Ground-state bootstrap of a double well coupled to two harmonic modes

On the whole of ℝ³, with ħ = 1, H = ½(p_x² + p_y² + p_z²) + V and
  V = (x² − 1)² + 0.5(y − x²/4)² + 0.5(z − y)².
Bound the ground energy E₀ on both sides.

Bounds, including derived ones, are rounded outwards (lower ones down, upper ones up). Widths and growth factors come from the printed numbers, and keep two significant digits.

Expanded, V = 1.03125x⁴ − 0.25x²y − 2x² + y² − yz + 0.5z² + 1. The ground state is invariant under x → −x. The partial derivatives of V are
  V_x = 4.125x³ − 0.5xy − 4x
  V_y = −0.25x² + 2y − z
  V_z = −y + z
Stationarity, ⟨[H, O]⟩ = 0, gives
  O = xp_x: ⟨p_x²⟩ = 4.125⟨x⁴⟩ − 0.5⟨x²y⟩ − 4⟨x²⟩
  O = yp_y: ⟨p_y²⟩ = −0.25⟨x²y⟩ + 2⟨y²⟩ − ⟨yz⟩
  O = zp_z: ⟨p_z²⟩ = −⟨yz⟩ + ⟨z²⟩
  O = p_y: −0.25⟨x²⟩ + 2⟨y⟩ − ⟨z⟩ = 0
  O = p_z: −⟨y⟩ + ⟨z⟩ = 0
So E₀ = ⟨ε⟩, with ε = 3.09375x⁴ − 0.625x²y − 4x² + 2y² − 2yz + z² + 1.

Every state has ⟨O†O⟩ ≥ 0, and the ground state also has ⟨O†[H, O]⟩ ≥ 0, as O cannot lower its energy. For O = ∂_x + W, with a polynomial W, these are ⟨P⟩ ≥ 0 and ⟨N⟩ ≥ 0, where
  P = xV_x + W² − W_x, N = ½V_xx − 2WV_x + 0.5|∇W|², and likewise in the other variables.

From below:
  O = ∂_x + 0.5x: P₁ = 4.125x⁴ − 0.5x²y − 3.75x² − 0.5
  O = ∂_y + 1.3y − 0.4z − 0.2x²: P₂ = 0.04x⁴ − 0.77x²y + 0.16x²z + 3.69y² − 2.04yz + 0.16z² − 1.3
  O = ∂_z − 0.4y + 0.8z − 0.1x²: P₃ = 0.01x⁴ + 0.08x²y − 0.16x²z + 0.16y² − 1.64yz + 1.64z² − 0.8
  ε − 0.5P₁ − 0.5P₂ − 0.5P₃ = 1.00625x⁴ − 0.03x²y − 2.125x² + 0.075y² − 0.16yz + 0.1z² + 2.3
This equals 1.13 + vᵀGv, where the positive pivots of G's Gaussian elimination show that it is a sum of squares:
  v = (z, y, x², 1), G = [0.1, −0.08, 0, 0; −0.08, 0.075, −0.015, 0; 0, −0.015, 1.00625, −1.0625; 0, 0, −1.0625, 1.17], pivots ≈ 0.10, 0.011, 0.99, 0.025
Hence E₀ ≥ 1.13.

Give weight 1 to x and weight 2 to y, z and each momentum. Both conditions, for all O up to a total weight, and stationarity, for products of two such O, form a semidefinite program in the moments. Its least and greatest ⟨H⟩ bound E₀, and its duals are checked exactly. The width between the bounds is relative to the zero-point energy, E₀ − min V ≈ 2.00.

constraints | free moments | lower | upper | width | seconds
⟨V⟩ with position moments only | 9 | 0 | none | — | 0.02
weight 2, without ⟨O†[H, O]⟩ ≥ 0 | 6 | 1.23 | none | — | 0.02
weight 2 (8 operators) | 6 | 1.23 | 2.23 | 0.50 | 0.04
weight 3 (14 operators) | 15 | 1.961 | 2.22 | 0.13 | 0.07
weight 4 (35 operators) | 31 | 1.9969709 | 1.99712 | 7.5×10⁻⁵ | 0.4
weight 5 (56 operators) | 69 | 1.99697403 | 1.99697413 | 5.0×10⁻⁸ | 2

Trial states give E₀ ≤ 2.089 (Hartree product) and E₀ ≤ 1.9969778 (24 oscillator states a variable). The bootstrap's upper bound passes the first at weight 4.

With constraints left out at weight 4, each bound's distance from the opposite end of the best interval, [1.99697403, 1.99697413], grows by the factor in brackets:

restriction | lower | upper
no product of two momenta | 1.9935 (×1100) | 2.064 (×460)
no O above weight 2 mixes variables | 1.9924 (×1400) | 2.089 (×630)
⟨O†[H, O]⟩ ≥ 0 only to weight 3, stationarity kept | 1.9911 (×1800) | 2.19 (×1300)
⟨O†O⟩ only to weight 3 | 1.9942 (×860) | 2.023 (×180)
no O of weight 4 acts on x | 1.962 (×11000) | 2.22 (×1500)

The same constraints bound other means. The further columns are uncertified.

mean of | certified at weight 4 | a loose optimum at weight 2, without ⟨O†[H, O]⟩ ≥ 0 | Hartree product state
y | [0.14339, 0.14342] | 0.26 | 0.14
z | [0.14339, 0.14342] | 0.26 | 0.14
x² | [0.57358, 0.57366] | 1.06 | 0.57
y² | [0.47104, 0.47106] | 0.52 | 0.37
z² | [0.69367, 0.69369] | 0.74 | 0.52
x²y² | [0.27791, 0.27796] | not fixed | 0.21
yz | [0.24681, 0.24682] | 0.29 | 0.020
x²z² | [0.40261, 0.40267] | not fixed | 0.30
x⁴ | [0.71582, 0.71597] | 1.12 | 0.71

The covariance of x² and y² is in [0.007681, 0.007781], so they are correlated. O = x + 0.06xy + 0.04xz − 0.13x³ has zero mean, ⟨O[H, O]⟩ ≤ 0.3447 and ⟨O²⟩ ≥ 0.4273, so E₁ − E₀ ≤ 0.807 (diagonalization gives 0.614). The variance of x is at least 0.573, so the dipole sum rule makes its polarizability at least 4 × 0.573² ≥ 1.313.